(s + p)⊗t₁ᵤ pseudo-Jahn–Teller model: sixth level of a sector

A level |s⟩ (σz = −1) and three degenerate levels |i⟩ (σz = +1) are mixed by three degenerate vibrations aᵢ. Their number of quanta, N = Σaᵢ†aᵢ, has no cut-off, and in units of one quantum
H = N + σz + 0.2Σᵢ(|s⟩⟨i| + |i⟩⟨s|)(aᵢ + aᵢ†).
Enclose the sixth-lowest eigenvalue E among the states that H connects to |s⟩ with no quanta.

Bounds are rounded outwards (lower ones down, upper ones up). Gaps and percentage errors come from the printed numbers.

Rotations and reflections leave one state for each N: (Σaᵢ†²)ʲ on the starting state for N = 2j, and Σaᵢ†|i⟩⟨s| on that for N = 2j+1. Raising an |s⟩ state gives Σaᵢaᵢ† = N + 3 as the squared norm, and lowering it gives N. In this chain d(n) = ⟨n|H|n⟩ and β(n) = ⟨n−1|H|n⟩², counting sites from 0.
d(2j) = 2j − 1, β(2j) = 0.04(2j).
d(2j+1) = (2j+1) + 1 = 2j + 2, β(2j+1) = 0.04(2j+3).
Thus d = −1, 2, 1, 4, 3, 6, 5, 8, … and β = 0, 0.12, 0.08, 0.2, 0.16, 0.28, 0.24, 0.36, ….

For any weight q > 0, a link can lower the energy by at most qψ(n)² + (β/q)ψ(n−1)², by a completed square. So H ≥ diag R, with R(n) = d(n) − q(n) − β(n+1)/q(n+1) and q(0) = 0. For the tail, q(2j) = 0.25(2j) and q(2j+1) = 0.25(2j+3) give
R(2j) = 2j − 1 − 0.25(2j) − 0.16 = 1.5j − 1.16,
R(2j+1) = 2j + 2 − 0.25(2j+3) − 0.16 = 1.5j + 1.09.
Beyond site 9, R(n) ≥ R(10) = 6.34 ≥ x = 4.721, so there the pivots of H − x, eliminated inwards by p(n) = d(n) − x − β(n+1)/p(n+1), are at least q(n). From q(10) = 2.5, rounding down:
p(9): 5.279 − 0.4/2.5 → 5.119
p(8): 2.279 − 0.44/5.119 → 2.193
p(7): 3.279 − 0.32/2.193 → 3.133
p(6): 0.279 − 0.36/3.133 → 0.164
p(5): 1.279 − 0.24/0.164 → −0.185
p(4): −1.721 + 0.28/0.185 → −0.208
p(3): −0.721 + 0.16/0.208 → 0.048
p(2): −3.721 − 0.2/0.048 → −7.888
p(1): −2.721 + 0.08/7.888 → −2.711
p(0): −5.721 + 0.12/2.711 → −5.677
With five negative pivots, Sylvester's law of inertia allows at most five levels below x, so E ≥ 4.721.

Cutting the chain after site 9 can only raise each level (Ritz). At x = 4.723, rounding up:
p(9): 5.277 → 5.277
p(8): 2.277 − 0.44/5.277 → 2.194
p(7): 3.277 − 0.32/2.194 → 3.132
p(6): 0.277 − 0.36/3.132 → 0.163
p(5): 1.277 − 0.24/0.163 → −0.195
p(4): −1.723 + 0.28/0.195 → −0.287
p(3): −0.723 + 0.16/0.287 → −0.165
p(2): −3.723 + 0.2/0.165 → −2.51
p(1): −2.723 + 0.08/2.51 → −2.691
p(0): −5.723 + 0.12/2.691 → −5.678
Six are negative, so E < 4.723.

Likewise, with more digits and enough sites to converge, for levels 1 to 7:
level | uncoupled | lower | upper
1 | −1 | −1.0401 | −1.0399
2 | 1 | 0.8676 | 0.8677
3 | 2 | 2.1041 | 2.1042
4 | 3 | 2.7892 | 2.7893
5 | 4 | 4.1805 | 4.1806
6 | 5 | 4.7215 | 4.7216
7 | 6 | 6.2448 | 6.2449
Levels 5 and 6 stay at least 0.540 apart.

Levels 5 to 7 have the mean spacing D ≈ 1.03. Each row is a separate certificate, whose pivots keep more digits than the worked ones.
last site kept | lower (pivots) | upper (chain cut there) | gap/D | time
5 | 3.34 (tail) | 6.10 | 2.7 | 2 ms
6 | 4.68 | 4.83 | 0.15 | 3 ms
7 | 4.7210 | 4.7260 | 0.0049 | 3 ms
8 | 4.72136 | 4.72170 | 3.3e-4 | 3 ms
10 | 4.72152831 | 4.72152845 | 1.4e-7 | 3 ms
11 | 4.7215283862 | 4.7215283876 | 1.4e-9 | 3 ms
(tail): set by the least R further out.

The uncertified eigenvector's largest weights are 85.5% on site 6, 9.5% on site 5 and 3.1% on site 7, with ⟨N⟩ ≈ 5.90 and ⟨σz⟩ ≈ −0.738. Second-order perturbation theory about site 6 gives 5 − 0.24/1 − 0.36/3 ≈ 4.640, which is too low by 7.9% of D.